Weighted clusters for the spin-1/2 ring-exchange model on a bond-depleted body-centred cubic lattice, J = (1, 1, 1, 1), K = 0.1

Spins 1/2 sit on an infinite body-centred cubic lattice with 1/5 of its bonds removed. Its 3D cell has five sites (A, B1, B2, C1, C2), and B1(0,−1,0) is B1 shifted by (0,−1,0) cells. Each cell's 16 bonds form four symmetry classes:
class 1, J₁ = 1: A–B1, A–B1(0,−1,0), A–B2, A–B2(0,1,0) (making one-dimensional strands)
class 2, J₂ = 1: B1–C1, B1–C1(0,−1,0), B2–C2(0,0,−1), B2–C2(0,−1,−1) (making chains)
class 3, J₃ = 1: C1–C2, C1–C2(−1,0,0), C1–C2(0,1,0), C1–C2(−1,1,0) (making sheets)
class 4, J₄ = 1: A–B1(1,0,0), A–B1(1,−1,0), A–B2(1,0,0), A–B2(1,1,0) (making one-dimensional strands)
H = Σ J Sᵢ·Sⱼ + K Σ R counts each bond once, with K = 0.1 and ħ = 1. Each cell has a term R on the rings A–B1(1,−1,0)–C1(1,−1,0)–B1(1,0,0) and A–B2(1,0,0)–C2(1,0,−1)–B2(1,1,0). It is the cyclic permutation of the four spins plus its inverse. Bound the ground-state energy per site, e.

Bounds are rounded outwards (lower ones down, upper ones up). Unless stated otherwise, gaps and percentages come from the printed numbers.

Let c₁, c₂, c₃, c₄ be the means of ⟨S·S⟩ over each class and r that of ⟨R⟩ over the rings. Then e = 0.8 c₁ + 0.8 c₂ + 0.8 c₃ + 0.8 c₄ + 0.04 r. One bond has S·S = −3/4, 1/4 at total spin 0, 1, with levels −0.75, 0.25. R lies between −2 and 2. Term by term, e ≥ −(16/5) × 0.75 − (2/5) × 0.2 = −2.4800.

Any state bounds e from above. These repeat a unit along the given cell vectors, perhaps with commuting or disjoint gates on top, so that interval arithmetic can evaluate them on the infinite lattice.
optimized unit | repeated by | e ≤
ten unentangled spins | (1,1,−2) (1,0,0) (0,1,0) | −0.8 + 10⁻⁶
one 10-site cluster | (1,1,−2) (1,0,0) (0,1,0) | −0.8407
one 10-site cluster joined by two 4-site and one 2-site gate | (1,1,−2) (1,0,0) (0,1,0) | −0.8714

For Anderson's cluster bound, spread one cell's total couplings, 4 for c₁, 4 for c₂, 4 for c₃, 4 for c₄ and 0.2 for r, over the matching terms in a cluster, to make an operator W. Averaged over its symmetry copies, ⟨W⟩ = 5e in the ground state, so e ≥ λ/5 for its lowest eigenvalue λ. The weights can be tuned, and other terms added with weights that cancel over equivalent places, since neither changes that average. These are five of 37 clusters tried with tuned weights, each the best trade-off of bound and simplicity in its size range, except IV, picked as a weaker contrast:
I, a class-2 bond with six of its ten neighbours: B1, C1, A(−1,1,0), B1(0,1,0), C1(0,−1,0), C2, A(0,1,0), A
II, a class-2 bond with eight of its ten neighbours: B1, C1, A(−1,1,0), B1(0,1,0), C1(0,−1,0), C2, A(0,1,0), C2(−1,0,0), A(−1,0,0), A
III, a square with nine of its 15 neighbours: B1, C1, C2, C1(0,−1,0), C2(−1,0,0), A(−1,0,0), A(−1,1,0), B1(0,1,0), B1(0,−1,0), A, A(0,1,0), C1(1,0,0), C1(1,−1,0)
IV, a square with nine of its 17 neighbours: A, B1(1,0,0), C1(1,−1,0), B1(1,−1,0), A(1,0,0), B2(1,0,0), B2(1,1,0), A(0,1,0), A(0,−1,0), B1, B1(0,−1,0), C2(1,0,0), C2(1,−1,0)
V, a square with nine of its 15 neighbours and one further site: B1, C1, C2, C1(0,−1,0), C2(−1,0,0), A(−1,0,0), A(−1,1,0), B1(0,1,0), B1(0,−1,0), A, A(0,1,0), B2(0,1,0), C1(1,0,0), C1(1,−1,0)

The table has certified lower bounds on e, with the number of free weights in brackets. The gap is from a row's best bound to the best trial state's energy, relative to 0.8814, that state's depth below the infinite-temperature energy 0.01.
cluster | sites | bonds by class | equal weights | tuned weights | added pair terms | added four-site terms | gap | seconds
I | 8 | 3+3+2+2 | −1.2520 | −1.2220 (6) | −1.2214 (9) | −1.2201 (35) | 40% | 0.3
II | 10 | 3+3+4+3 | −1.1692 | −1.1235 (9) | −1.1212 (21) | not run | 28% | 0.3
III | 13 | 4+4+6+4 | −1.1551 | −1.0788 (5) | −1.0711 (12) | not run | 23% | 2
IV | 13 | 8+2+2+8 | −1.1500 | −1.1177 (6) | −1.1147 (10) | not run | 28% | 1
V | 14 | 6+4+6+6 | −1.1397 | −1.0779 (7) | −1.0696 (14) | not run | 22% | 3
On V, tuned weights close 23% of the gap from −1.1397 and added pair terms 3.1%.

Number the sites of III from 1 to 13. Each row's terms share its weight evenly.
for | terms | equal weight | mean in a ground state of that W | tuned weight
c₁ | 1–10, 1–11 | 2 | −0.342 | 3.9
c₁ | 8–11, 9–10 | 2 | −0.463 | 0.1
c₂ | 1–2, 1–4 | 2 | −0.279 | 3.6
c₂ | 2–8, 4–9 | 2 | −0.311 | 0.4
c₃ | 2–3, 3–4 | 4/3 | −0.274 | 2
c₃ | 2–5, 4–5 | 4/3 | −0.424 | 0.6
c₃ | 3–12, 3–13 | 4/3 | −0.424 | 1.4
c₄ | 1–6, 1–7 | 2 | −0.319 | 3.8
c₄ | 6–9, 7–8 | 2 | −0.427 | 0.2
r | 6–9–4–1, 7–1–2–8 | 0.2 | 0.024 | 0.2
Equal weights let c₃ be −0.424 on 2–5 but −0.274 on the equivalent 2–3. Tuning gives these two terms the weights 0.30 and 1.0, and both means become −0.366 in a mixture of the tuned W's lowest states. For total Sᶻ = 1/2, 3/2, 5/2, 7/2, 9/2, W's lowest levels are −5.3936, −5.3936, −5.2863, −5.1240, −4.7863, and no other sector goes below the least of them. With these rounded weights, interval Cholesky factorization proves W ≥ −5.3936, so e ≥ −1.0788.

That optimum still tells apart operators that the lattice makes equivalent. Added terms equalize the sets (a), (b) and (c) in turn, each the best of up to four tried, using three of the seven further free weights.
set | added terms | mean just before its turn | weight
(a) | S·S on 3–10, 3–11 | −0.193 | 0.3
(a) | S·S on 5–6, 5–7 | −0.288 | −0.3
(b) | S·S on 1–12, 1–13 | −0.179 | 0.3
(b) | S·S on 8–12, 9–13 | −0.270 | −0.3
(c) | S·S on 2–12, 4–13 | 0.231 | −0.5
(c) | S·S on 3–5 | 0.246 | 0.5
The ten earlier weights are now 3.9, 0.1, 3.6, 0.4, 2, 0.7, 1.3, 3.8, 0.2, 0.2. With this rounding, W ≥ −5.3637, so e ≥ −1.0728, a gain of 0.006. With unrounded weights, the three steps bring 52%, 31% and 17% of the gain. The table's −1.0711 comes from a separate certificate, with all twelve free weights tuned to seven decimals.

The best lower bound is the table's entry for V with added pair terms, whose certificate isn't printed. So −1.0696 ≤ e ≤ −0.8714, which is 0.0714 to 0.2696 below the unentangled state's −0.8. Diagonalizing 20 sites with periods (2,0,0) (1,0,−1) (0,2,0) gives an uncertified −0.8696, which the upper bound rules out for the infinite lattice.
uncertified mean | optimum of cluster V | best trial state | difference × coefficient in e
c₁ | −0.3410 | −0.2361 | 0.0839
c₂ | −0.2984 | −0.3145 | −0.0129
c₃ | −0.3633 | −0.2502 | 0.0905
c₄ | −0.3347 | −0.2914 | 0.0346
r | 0.0064 | 0.0554 | 0.0020
The last column adds up to 0.1981, which differs from cluster V's gap of 0.1982 owing to rounding.

Retuning cluster III, without added terms, at other values of K gives these bounds, beside some of its uncertified means:
K | e ≥ | r
−0.5 | −1.1658 | 0.68
−0.3 | −1.1189 | 0.49
−0.1 | −1.0885 | 0.26
0.3 | −1.0942 | −0.36
0.5 | −1.1358 | −0.67
0.9 | −1.2786 | −1.07
Used as a trial state at another K, the original ground state has energy e + (0.4 r)(K − 0.1), which can't be below that row's bound. Since e ≤ −0.8714, K = 0.9 gives r ≥ (−1.2786 + 0.8714)/0.32 ≥ −1.273 and K = −0.5 gives r ≤ (−1.1658 + 0.8714)/(−0.24) ≤ 1.227.